⁵²Fe in the f7/2–p3/2–p1/2–f5/2 shell model with a Gaussian force

⁵²Fe is modelled as six protons and six neutrons outside an inert ⁴⁰Ca core, in the finite basis of the orbits 0f7/2, 1p3/2, 1p1/2 and 0f5/2 at ε = 0, 2.1, 4 and 6.5 MeV. They interact only through the force v exp(−r₁₂²/(0.8 b)²), for oscillator orbitals of length b, with v = −40, −40, 8 and 8 MeV in triplet-even, singlet-even, triplet-odd and singlet-odd states. Bound the ground-state energy E, the lowest of 1.1×10⁸ levels.

Bounds are rounded outwards (lower ones down, upper ones up). Gaps come from the printed numbers, and each set of other percentages is rounded to sum to 100%, counting any unlisted rest.

Some diagonal elements of the interaction V, in MeV:
f7/2–f7/2, J = 0…7: −1.78, −0.91, −0.52, −0.62, −0.25, −0.65, −0.14, −1.55
f7/2–p3/2, J = 2…5: −0.55, −0.73, −0.22, −1.48 (T = 0) and −0.89, −0.01, −0.30, 0.13 (T = 1)
p3/2–p3/2, J = 0…3: −1.52, −0.89, −0.36, −1.38
Between J = 0 pairs in f7/2, p3/2, p1/2, f5/2, V ≈ [−1.78, −0.67, −0.50, −1.81; −0.67, −1.52, −1.18, −0.61; −0.50, −1.18, −0.69, −0.39; −1.81, −0.61, −0.39, −1.25].

Average over all determinants of protons (f7/2)⁶, neutrons (f7/2)⁶. Pair counts times means of the unrounded V, isospin 0 then 1, are 20.25·(−1.0391) + 45.75·(−0.3024) for f7/2–f7/2. With Σε = 0, this centroid gives E ≤ −34.87.

H is the sum over 66 pairs of V + (ε₁ + ε₂)/11, whose lowest eigenvalues, with their (J, T), are at least −3.610 (0, 1), −3.575 (1, 0), −2.277 (3, 0) and −2.146 (2, 1). So E ≥ 66·(−3.610) ≥ −238.26. By Yang's bound one pair state holds at most 12·30/(2·40) = 9/2 pairs, so filling the multiplets gives E ≥ (27/2)·(−3.610) + (27/2)·(−3.575) + (63/2)·(−2.277) + (15/2)·(−2.146) ≥ −184.82.

Minimizing ⟨H⟩ over two-body density matrices that obey necessary conditions gives a lower bound. Coupled to good angular momentum, the matrix has 195 entries. D, Q and G require ⟨O†O⟩ ≥ 0 for O = aa, a†a† and a†a, and T1 and T2 require ⟨O†O + OO†⟩ ≥ 0 for a†a†a† and a†a†a, in blocks labelled by the rank and isospin of O. Where a row's optimum clearly violates a block not yet imposed, one is named.
conditions | blocks, largest size | E ≥ | gap | violated eigenvalue | time
D | 14, 8 | −238.24 | 4848% | G(1, 0): −3.7 | 0.1 s
DQ | 28, 8 | −238.24 | 4848% | G(1, 0): −3.7 | 0.3 s
DG | 30, 13 | −51.15 | 296% | T2(5/2, 1/2): −0.23 | 0.5 s
DQG | 44, 13 | −51.15 | 296% | T2(5/2, 1/2): −0.23 | 0.6 s
+T1 | 63, 61 | −50.70 | 285% | T2(5/2, 1/2): −0.14 | 3 s
+T2 | 84, 183 | −46.07 | 173% | – | 55 s
From above, Hartree–Fock (0.5 s) gives −38.98. So −46.07 ≤ E ≤ −38.98 MeV, with the lower bound from the +T2 row, whose own certificate isn't printed. Gaps to that upper bound are shares of 4.11 MeV, the trial state's gain below the centroid, and include that state's own error.

In the trial state, the DQG certificate's squares make up its gap of 12.17 MeV (G 92%, D 8%). Of its 16 G blocks, these matter most. Listed, from unrounded values, are the lowest eigenvalue at the DQ optimum, the MeV lost if the block is dropped, its squares' value in the trial state, and the main transitions in its leading square.
block | eigenvalue | loss | value | transitions
(0, 1) | 1.03 | 20 | 0.03 | 39% f5/2→f5/2, 37% f7/2→f7/2, 16% p3/2→p3/2
(1, 0) | −3.73 | 18 | 0.98 | 43% f5/2→f7/2, 14% f5/2→f5/2, 12% f7/2→f7/2
(1, 1) | −1.00 | 8.4 | 2.14 | 45% f5/2→f7/2, 18% f7/2→f7/2, 10% p3/2→p3/2
(3, 0) | −3.73 | 4.6 | 1.36 | 32% f7/2→f7/2, 26% f5/2→f5/2, 14% p3/2→f7/2
(3, 1) | −1.00 | 2.7 | 1.76 | 21% p1/2→f7/2, 21% f5/2→f7/2, 20% f7/2→f7/2
(2, 1) | −0.88 | 2.7 | 0.92 | 20% p3/2→f7/2, 15% f7/2→f7/2, 15% f5/2→p1/2
(2, 0) | −3.32 | 1.8 | 0.86 | 47% f5/2→f7/2, 18% p3/2→f7/2, 9% f5/2→p3/2
(5, 0) | −3.73 | 1.4 | 0.92 | 49% f5/2→f7/2, 27% f5/2→f5/2, 21% f7/2→f7/2

The orbits' occupations (uncertified), and the number of pairs in the fullest J = 0 isotriplet, with I the total spin:
optimum | f7/2 | p3/2 | p1/2 | f5/2 | pairs | ⟨I²⟩
DQ | 5.97 | 2.37 | 1.01 | 2.65 | 66.00 | −1268.5
DQG | 8.15 | 2.32 | 0.63 | 0.90 | 3.35 | 0.02
+T1 | 8.58 | 1.77 | 0.61 | 1.03 | 3.28 | 0.1
+T2 | 9.87 | 1.18 | 0.33 | 0.62 | 2.95 | 5.5
Hartree–Fock | 11.54 | 0.40 | <0.001 | 0.06 | 2.09 | 16.4

With ⟨H⟩ ≤ −38.97 (just above the upper bound) added, the last rung proves that the lowest state has, on average, 4.57 to 12.00 nucleons in f7/2, 0.00 to 5.85 in p3/2, 0.00 to 2.83 in p1/2 and 0.00 to 3.06 in f5/2.